Lower bounds from spin-reflection positivity for a 12-site piece of the square lattice in the Hubbard model

The sites, with one orbital each, lie on a square grid:

 1   2       3
 4   5   6   7
     8   9  10
    11  12

The 15 nearest-neighbour bonds are 1–2, 4–5–6–7, 8–9–10, 11–12, 1–4, 2–5, 3–7, 5–8, 6–9, 7–10, 8–11 and 9–12. The Hamiltonian is H = −t Σ hᵢⱼ + U Σ nᵢ↑nᵢ↓, where hᵢⱼ = Σσ (c†ᵢσ cⱼσ + h.c.) hops along a bond. Here t = 1 and U = 2, so energies are in units of t.

E(M) is the lowest energy of this finite lattice model with 12 electrons and Sᶻ = M, that is, with total spin at least M. We certify these energies and the spin gap.

Bounds are rounded outwards (lower ones down, upper ones up), unless marked ≈. Differences and percentages come from the printed numbers, and errors marked < are rounded up.

Sites 2, 3, 4, 6, 8, 10 and 12 form one sublattice, against five in the other, and we start from half the difference, M = 1. Exchange particles and holes for the down spins, with a sign on one sublattice. A state becomes a 792×792 matrix W, indexed by the occupations a of seven up electrons and b of seven down holes. H acts as L(W) = TW + WT + D∘W, where T is the spinless hopping, ∘ multiplies entries, and D(a, b) = 14 − 2a·b. The cross term is minus a Gram matrix.

Replacing a Hermitian W by |W| can't raise that term and changes no other, so some lowest state has W₀ ⪰ 0 (Lieb). If W ≻ 0 and L(W) ⪰ eW, then E(1) tr(W₀W) = tr(W₀L(W)) ≥ e tr(W₀W). This matrix form of Barta's bound needs only 792×792 factorizations for 627,264 amplitudes. The one-electron levels are ±2.8274, ±1.9483, ±1.5933, ±0.6561, ±0.4912 and 0 (twice). W = 1 has L(W) = 2T, so the lowest seven give e ≈ 2×(−7.5163) = −15.0326. The best determinant found gives −9.71781 and a converged Lanczos vector −10.30687. Errors below are measured from the latter, as shares of the correlation energy between the two, 0.58906.

The matrix exp(−βT) is a projected spin-density-wave state, and multiplying its entries by exp(−gD), a Gutzwiller factor, keeps it positive. With tr W² = 1 and δ = 10⁻⁷ added to the diagonal, the largest e and the Rayleigh quotient bracket E(1) (a dash is below −100):

β | g = 0 | g = 0.05 | g = 0.1 | g = 0.2 | g = 0.3
0.3 | [−12.2, −6.9] | [−12.4, −6.5] | [−12.5, −6.1] | [−12.9, −5.3] | [−13.2, −4.5]
0.5 | [−11.6, −8.7] | [−11.5, −8.5] | [−11.7, −8.2] | [−12.0, −7.4] | [−12.4, −6.5]
0.7 | [−37, −9.41] | [−12.7, −9.35] | [−11.10, −9.1] | [−11.5, −8.6] | [−11.9, −7.8]
1.5 | [–, −9.62] | [−43, −9.86] | [−17.9, −9.99] | [−11.24, −9.94] | [−11.29, −9.52]
3 | [–, −9.50] | [−57, −9.81] | [−31, −10.03] | [−23, −10.15] | [−18.5, −9.88]
10 | [–, −9.40] | [–, −9.73] | [–, −9.96] | [−86, −10.11] | [−76, −9.89]

The best lower bound here, at β = 0.7 and g = 0.1, errs by 135%, and the best upper bound, at β = 3 and g = 0.2, by 27%. The latter state's own lower bound is worse than that of W = 1. Lanczos vectors grown from W = 1 needn't be positive, so δ is tuned for their lower bounds.

steps | least eigenvalue of W | δ | E(1) ≥ | error | E(1) ≤ | error
4 | −0.03 | 0.1 | −12.58 | 386% | −8.475 | 311%
8 | −0.01 | 0.03 | −10.94 | 107% | −9.943 | 62%
12 | −0.006 | 0.3 | −12.76 | 416% | −10.213 | 16%
16 | −0.01 | 0.1 | −13.07 | 469% | −10.295 | 2.0%
24 | −10⁻⁴ | 0.001 | −11.09 | 133% | −10.30678 | 0.015%
32 | −2×10⁻⁶ | 3×10⁻⁵ | −10.43 | 21% | −10.30687 | <0.002%

After 106 Lanczos steps, W's eigenvalues begin 0.891, 0.231, 0.164, 0.151 and 0.143. With δ = 10⁻⁹ it proves −10.30688 ≤ E(1) ≤ −10.30687, in 6.0 s. Other sectors go the same way.

M | size of W | free electrons | E(M) ≥ | E(M) ≤ | E(M) − E(M − 1)
0 | 924 | −15.0326 | −10.3069 | −10.3068 | –
1 | 792 | −15.0326 | −10.3069 | −10.3068 | [−0.0001, 0.0001]
2 | 495 | −14.0502 | −9.6821 | −9.6820 | [0.6247, 0.6249]
3 | 220 | −12.7380 | −8.8423 | −8.8422 | [0.8397, 0.8399]
4 | 66 | −9.5514 | −6.7008 | −6.7007 | [2.1414, 2.1416]
5 | 12 | −5.6548 | −4.0356 | −4.0355 | [2.6651, 2.6653]
6 | 1 | 0.0000 | 0.0000 | 0.0000 | [4.0355, 4.0356]

So E(1) belongs to a triplet, no state lies more than 0.0001 below it, and the lowest state of higher spin is 0.6247 to 0.6249 above it, against 0.9824 for free electrons.